Sharing out the kinetic energy in H₉⁸⁺ as a centred tetrahedron with a larger concentric inverted tetrahedron

Nucleus 1 (charge 1) is at the origin; nuclei 2–5 (charge 1) are 0.96 from the origin along (1,1,1), (1,−1,−1), (−1,1,−1) and (−1,−1,1); nuclei 6–9 (charge 1) are 1.44 from the origin along (−1,−1,−1), (−1,1,1), (1,−1,1) and (1,1,−1). They are held fixed. An electron in ℝ³, at distances r₁, …, r₉ from them, has H = −½Δ − 1/r₁ − … − 1/r₉ in atomic units. How well do fragments of fewer than 9 nuclei bound its ground energy E from below?

Bounds are rounded outwards (lower ones down, upper ones up). Gaps, and the percentages of them closed, come from the printed bounds.

The point group Td makes the sites within {2–5} and {6–9} equivalent. The distances are
site | to 1 | to 2–5 | to 6–9
1 | – | 0.96 (×4) | 1.44 (×4)
2 | 0.96 | 1.57 (×3) | 1.44 (×3), 2.4
6 | 1.44 | 1.44 (×3), 2.4 | 2.35 (×3)

If H is an average of Hamiltonians with charges on fewer sites, E is at least the average of their ground energies, since H's ground state is a trial state for each of these fragments. If each fragment's weight is shared among its images under Td, it's enough to match the total charges 1 on {1}, 4 on {2–5} and 4 on {6–9}. Single atoms do best with charge 9 each and the weights 1/9, 4/9 and 4/9, which gives E ≥ −40.5. For more sites, a search with linear programs picks weights, and charges in steps of 0.5. Beyond pairs it skips some sets of sites, favouring the most spread out. Pairs are certified in spheroidal coordinates, larger fragments by Birman–Schwinger.

With nearest-neighbour pairs:
−½Δ − 4.5/r₁ − 4.5/r₂ (sites 0.96 apart) ≥ −15.59, weight 1/9
−½Δ − 4.5/r₁ − 4.5/r₆ (sites 1.44 apart) ≥ −13.42, weight 1/9
−½Δ − 4.5/r₂ − 4.5/r₇ (sites 1.44 apart) ≥ −13.42, weight 7/9
The charges add up: (1/9)(4.5) + (1/9)(4.5) = 1 on {1}; (1/9)(4.5) + (7/9)(4.5) = 4 on {2–5}; (1/9)(4.5) + (7/9)(4.5) = 4 on {6–9}. So E ≥ −(1/9)(15.59) − (1/9)(13.42) − (7/9)(13.42) ≥ −13.67.

With all pairs:
−½Δ − 4.5/r₁ − 4.5/r₆ (sites 1.44 apart) ≥ −13.42, weight 2/9
−½Δ − 4.5/r₂ − 4.5/r₃ (sites 1.57 apart) ≥ −13.11, weight 1/9
−½Δ − 4.5/r₂ − 4.5/r₆ (sites 2.4 apart) ≥ −12.01, weight 2/3
The charges add up: (2/9)(4.5) = 1 on {1}; (1/9)(9) + (2/3)(4.5) = 4 on {2–5}; (2/9)(4.5) + (2/3)(4.5) = 4 on {6–9}. So E ≥ −(2/9)(13.42) − (1/9)(13.11) − (2/3)(12.01) ≥ −12.45.

With triples:
−½Δ − 3/r₁ − 3/r₆ − 3/r₇ (sites 1.44, 1.44, 2.35 apart) ≥ −8.89, weight 1/3
−½Δ − 3/r₂ − 3/r₃ − 3/r₄ (sites 1.57, 1.57, 1.57 apart) ≥ −8.93, weight 4/9
−½Δ − 3/r₆ − 3/r₇ − 3/r₈ (sites 2.35, 2.35, 2.35 apart) ≥ −7.21, weight 2/9
The charges add up: (1/3)(3) = 1 on {1}; (4/9)(9) = 4 on {2–5}; (1/3)(6) + (2/9)(9) = 4 on {6–9}. So E ≥ −(1/3)(8.89) − (4/9)(8.93) − (2/9)(7.21) ≥ −8.54.

With quadruples:
−½Δ − 2/r₁ − 2/r₂ − 2.5/r₆ − 2/r₇ (sites 0.96, 1.44, 1.44, 2.4, 1.44, 2.35 apart) ≥ −7.46, weight 3/11
−½Δ − 2/r₁ − 2.5/r₆ − 2.5/r₇ − 2.5/r₈ (sites 1.44, 1.44, 1.44, 2.35, 2.35, 2.35 apart) ≥ −7.52, weight 5/22
−½Δ − 2.5/r₂ − 2/r₃ − 2/r₄ − 2/r₆ (sites 1.57, 1.57, 2.4, 1.57, 1.44, 1.44 apart) ≥ −7.09, weight 4/11
−½Δ − 3/r₂ − 2.5/r₃ − 2.5/r₄ − 2.5/r₆ ≥ −9.29, weight 3/22
The charges add up: (3/11)(2) + (5/22)(2) = 1 on {1}; (3/11)(2) + (4/11)(6.5) + (3/22)(8) = 4 on {2–5}; (3/11)(4.5) + (5/22)(7.5) + (4/11)(2) + (3/22)(2.5) = 4 on {6–9}. So E ≥ −(3/11)(7.46) − (5/22)(7.52) − (4/11)(7.09) − (3/22)(9.29) ≥ −7.59.

All 9 nuclei together, with 19 Sturmian shells each, give −6.8853 ≤ E ≤ −6.8840 in 2.8 s. Gaps are measured from −6.8840.
fragments | site sets tried | lower | gap/(−E) | previous gap closed | added time
atoms | 3 | −40.5 | 488% | – | –
nearest-neighbour pairs | 3 | −13.67 | 99% | 80% | 0.2 s
all pairs | 6 | −12.45 | 81% | 18% | 0.2 s
triples | 9 | −8.54 | 24% | 70% | 7.1 s
quadruples | 9 | −7.59 | 10% | 57% | 27 s

By weight, the chosen pairs are 2.09 apart, against 1.67 over all 36 pairs. Searching again without one pair and its equivalents takes −12.45 to −12.83 for {2,6}, −12.81 for {1,6} and −12.57 for {2,3}. The pair bound lets each fragment choose its own state, with these uncertified moments:
state | ⟨−½Δ⟩ | ⟨1/r⟩ at 1 | ⟨1/r⟩ at 2–5 | ⟨1/r⟩ at 6–9
{1,6}, charges 4.5, 4.5 | 9.46 | 2.54 | – | 2.54
{2,3}, charges 4.5, 4.5 | 9.64 | – | 2.53 | –
{2,6}, charges 4.5, 4.5 | 10.1 | – | 2.45 | 2.45
all 9 | 1.5 | 1.62 | 0.988 | 0.691
On average they pay 9.91 of kinetic energy for 22.4 of attraction, where the real state pays 1.5 for 8.4.

The nuclei repel by at least 23.32, so the −13.67 from nearest-neighbour pairs, unlike the atoms' bound, puts this geometry above −0.5, the energy of hydrogen and 8 distant bare nuclei.